Temple's bound by hand for the lowest Pᵉ level of charges −2, −1, +5 with masses 1, 1, ∞

Particles 1, 2 and 3 have charges −2, −1, +5 and masses 1, 1, ∞, and move in continuous space. With ħ = 1,
H = p₁²/2 + p₂²/2 − 10/r₁ − 5/r₂ + 2/r₁₂,
where r₁ and r₂ are measured from particle 3.
The Pᵉ sector has L = 1 and even parity. It has no s orbitals, so its continuum starts at E∞ = −12.5, the 2p energy of the pair (1, 3). Enclose its lowest level E₁ with a single exponential, relative to the binding energy B = E∞ − E₁.

Bounds are rounded outwards (lower ones down, upper ones up). Gaps and the final percentages come from the printed numbers.

The next level. Removing the positive term 2/r₁₂ lowers the first levels to −15.625 (2p2p), −125/9 (2p3p), −13.28125 (2p4p) and −13 (2p5p). On 2p2p, 2p3p and 2p4p, r₁₂ has the matrix D ≈ [1.13374, −0.324773, −0.132096; −0.324773, 2.56219, −0.734688; −0.132096, −0.734688, 4.63566], and by Cauchy–Schwarz 1/r₁₂ is at least the operator that is D⁻¹ on them and 0 elsewhere (Bazley's projection). Adding 2D⁻¹ to their energies gives [−13.77505, 0.26149, 0.09416; 0.26149, −13.03418, 0.14291; 0.09416, 0.14291, −12.82448], with eigenvalues −13.8602, −13.0634 and −12.7101. 2p5p and the higher states stay put, so, rounding down, E₂ ≥ −13.064. With no level in between, (H − E₁)(H + 13.064) ≥ 0, which is Temple's E₁ ≥ ⟨H⟩ − σ²/(−13.064 − ⟨H⟩) for a state with ⟨H⟩ < −13.064 and variance σ².

An uncorrelated function. Take φ = A exp(−5r₁ − 0.7r₂), with wⱼ = xⱼ + iyⱼ, A = w₁z₂ − z₁w₂ and θᵢ the angle at particle i:
Hφ/φ = −12.745 − 3.6/r₂ + 2/r₁₂.
Here ⟨1/r₂⟩ = 0.35 and ⟨1/r₁₂⟩ ≈ 0.343654, so ⟨H⟩ ≈ −12.74500 − 1.26000 + 0.68731 = −13.31769, which rounds up to −13.3176. Also ⟨1/r₁₂²⟩ ≈ 0.155331, ⟨1/r₂²⟩ = 49/300 and ⟨1/(r₂r₁₂)⟩ ≈ 0.156747. The covariances of 1/r₂ and 1/r₁₂ are
[0.04083, 0.03647; 0.03647, 0.03723].
Weighted by the coefficients in Hφ/φ, the diagonal gives 0.529 + 0.149 and the cross terms −0.525, so σ² ≈ 0.153. Subtracting 0.153/0.2536 gives −13.921 ≤ E₁ ≤ −13.3176.

A correlated function. Take φ = A exp(−5r₁ − 0.8r₂ + 0.05r₁₂):
Hφ/φ = −12.8225 − 3.4/r₂ + 1.8/r₁₂ + 0.25 cos θ₁ + 0.04 cos θ₂.
Here ⟨1/r₂⟩ ≈ 0.3755, ⟨1/r₁₂⟩ ≈ 0.3667, ⟨cos θ₁⟩ ≈ 0.1567 and ⟨cos θ₂⟩ ≈ 0.9794, so ⟨H⟩ ≈ −12.8225 − 1.2767 + 0.6601 + 0.0392 + 0.0392 = −13.3607, which rounds up to −13.360. The covariances of 1/r₂, 1/r₁₂, cos θ₁ and cos θ₂ are
[0.04720, 0.04129, 0.01652, −0.005904; 0.04129, 0.04196, −8.622e-4, −0.005389; 0.01652, −8.622e-4, 0.1959, −0.002155; −0.005904, −0.005389, −0.002155, 0.001898].
Weighted by the coefficients in Hφ/φ, the diagonal gives 0.5456 + 0.1360 + 0.0122 + 0.000003 and the cross terms −0.5335, so σ² ≈ 0.1603. Subtracting 0.1603/0.296 gives −13.902 ≤ E₁ ≤ −13.360.

For scale, a separate calculation with 91 Hylleraas terms gives −13.770036 ≤ E₁ ≤ −13.769967, whose upper end gives B ≈ 1.27. These are several choices of exp(−αr₁ − βr₂ + γr₁₂), some tuned on a coarse grid:
choice | α, β, γ | E₁ ≤ | σ² | E₁ ≥ | gap/B
hydrogenic | 5, 2.5, 0 | −13.505 | 1.156 | −16.13 | 2.1
tuned for ⟨H⟩ at γ = 0 | 5, 1.7, 0 | −13.750 | 0.282 | −14.162 | 0.32
tuned for Temple at γ = 0 | 5, 0.7, 0 | −13.3176 | 0.153 | −13.921 | 0.48
tuned for ⟨H⟩ | 5, 1.9, 0.15 | −13.762 | 0.124 | −13.940 | 0.14
tuned for Temple | 5, 0.8, 0.05 | −13.360 | 0.1603 | −13.902 | 0.43
exact cusps | 5, 2.5, 0.5 | −13.6579 | 0.939 | −15.24 | 1.2

One more term, ψ = (1 + t f) A exp(−5r₁ − 0.8r₂ + 0.05r₁₂), with t chosen for the lower bound:
f | t | E₁ ≤ | σ² | E₁ ≥ | gap/B
r₁₂ | −0.014 | −13.372 | 0.1615 | −13.897 | 0.41
r₁₂² | −0.0033 | −13.3788 | 0.1599 | −13.887 | 0.40
r₁r₂ cos θ₃ | 0.0073 | −13.361 | 0.1565 | −13.888 | 0.41
(r₁₂ − r₂) | −0.016 | −13.360 | 0.1588 | −13.897 | 0.42
The table leaves out f = (r₁ − r₂)², r₁r₂, r₁, r₂ and r₂², each of which removes under 3% of the lower bound's error. For f = r₁₂², in Lehmann's form, E₁ ≥ −13.064 + ‖(H + 13.064)ψ‖²/⟨ψ|H + 13.064|ψ⟩ ≈ −13.064 − (0.2484 + 4.703t + 345.4t²)/(0.2968 + 2.565t − 58.55t²), which at t = −0.0033 is at least −13.887.

Measured from −13.769967, that function's upper bound is 31% of B higher and its lower bound 9.2% lower, against 150% without repulsion. Bazley's small matrix itself gives E₁ ≥ −13.861, which is 7.2% lower, and so beats every Temple bound from these one- and two-term functions.